A spin-3 Bose gas with collision energies 2, 0, 5, 2: bounds for all particle numbers

N bosons of spin f = 3 share one spatial mode, so each has 7 states. With n_F the number of pairs of total spin F = 0, 2, 4, 6,
H = 2 n₀ + 5 n₄ + 2 n₆.
Bound the ground-state energy E_N for every N, and the energy per pair e = lim 2E_N/N².

Bounds are rounded outwards (lower ones down, upper ones up). Gaps and percentages come from the printed numbers.

The energy per pair is linear in the fractions x_F of pairs with each F, and any condensate bounds it from above. In one Zeeman state the x_F are squared Clebsch–Gordan coefficients, and the energies are about 2 for |3⟩, 3.364 for |2⟩, 2.208 for |1⟩ and 2.320 for |0⟩. The lowest has x = (0, 0, 0, 1). Among all superpositions of two Zeeman states, the following have the two lowest interior minima. The state √p |3⟩ + √(1 − p) |−3⟩ has 2 p² + 2 (1 − p)² + (536/231) p(1 − p), which is 365/231 ≤ 1.581 at p = 1/2. The state √p |1⟩ + √(1 − p) |−1⟩ has (170/77) p² + (170/77) (1 − p)² + (248/77) p(1 − p), which is 21/11 ≤ 1.910 at p = 1/2. A search over all 7 amplitudes finds nothing below the best of these, so e ≤ 1.581, with x ≈ (0.143, 0.298, 0.058, 0.501).

For k = 1, …, 6, the rank-k multipole's square, N + 2 Σ R_k(F) n_F with the 6j symbol R_k(F) = 7{3 3 F; 3 3 k}, isn't negative. So G_k = Σ R_k(F) x_F ≥ −1/(N − 1), which tends to 0. Minimizing over the x_F under such conditions bounds e from below. Start from e ≥ 0 at x₂ = 1, and each time impose the violated one that gains most.
1. G₁ = (−12 x₀ − 9 x₂ − 2 x₄ + 9 x₆)/12 is −0.75 there. Imposing G₁ ≥ 0 gives e ≥ 1.000, at x₂ = 1/2 and x₆ = 1/2. In its place, G₄ (which was −0.50) would give 0.666.
2. G₄ = (198 x₀ − 99 x₂ + 97 x₄ + 9 x₆)/198 is −5/22 there. Imposing G₄ ≥ 0 gives e ≥ 1.333, at x₀ = 1/7, x₂ = 1/3 and x₆ = 11/21.
All 6 now hold. As Σ x_F = 1,
2 x₀ + 5 x₄ + 2 x₆ = 4/3 + (4/5) G₁ + (22/15) G₄ + (416/135) x₄,
so for every N, (4/3) N(N − 1) − (34/15) N ≤ 2E_N ≤ (365/231) N(N − 1).

Unrounded, the best condensate has G₁ = 0, G₂ ≈ 0.42, G₃ = 0, G₄ ≈ 0.045, G₅ = 0, G₆ ≈ 0.27. With its energy rounded up to 1.581, the excess of 0.248 over 1.333 comes from the certificate's terms (multiplier times value in the unrounded state), led by (416/135)·0.0584 for x₄ (73%) and (22/15)·0.0455 for G₄ (27%).

Any q of the bosons have at least the q-particle ground energy, so that energy per pair also bounds e. It can be taken for the plain H, or after subtracting the best multiples of the G_k.
q | levels | e ≥, plain | e ≥, with G_k | gap | time
2 | 4 | 0.000 | 1.333 | 24% | <1 ms
3 | 8 | 0.959 | 1.387 | 19% | 50 ms
4 | 18 | 1.192 | 1.419 | 16% | 0.1 s
6 | 58 | 1.321 | 1.468 | 11% | 0.2 s
8 | 151 | 1.393 | 1.501 | 7.8% | 0.3 s
12 | 676 | 1.456 | 1.525 | 5.5% | 1 s
Gaps are shares of 73/28 − 1.581, the gain over the mean pair energy. So 1.525 ≤ e ≤ 1.581, with the lower bound from the row q = 12, whose own certificate isn't printed. With the energy capped at that upper bound, the linear program proves that the optimal condensate has 0.072 ≤ x₀ and a spin per boson, √(12 G₁), of at most 1.93.

At finite N, the bounds on E_N are:
N | ≥ (same certificate) | ≥ (linear program at this N) | ≤ (diagonalization) | ≤ (condensate)
8 | 28.2 | 28.2 | 39.1 | 44.3
9 | 37.8 | 37.8 | 51.5 | 56.9
12 | 74.4 | 74.4 | 96.2 | 104.3
16 | 141.8 | 141.8 | 178.6 | 189.7
24 | 340.8 | 340.8 | 419.3 | 436.2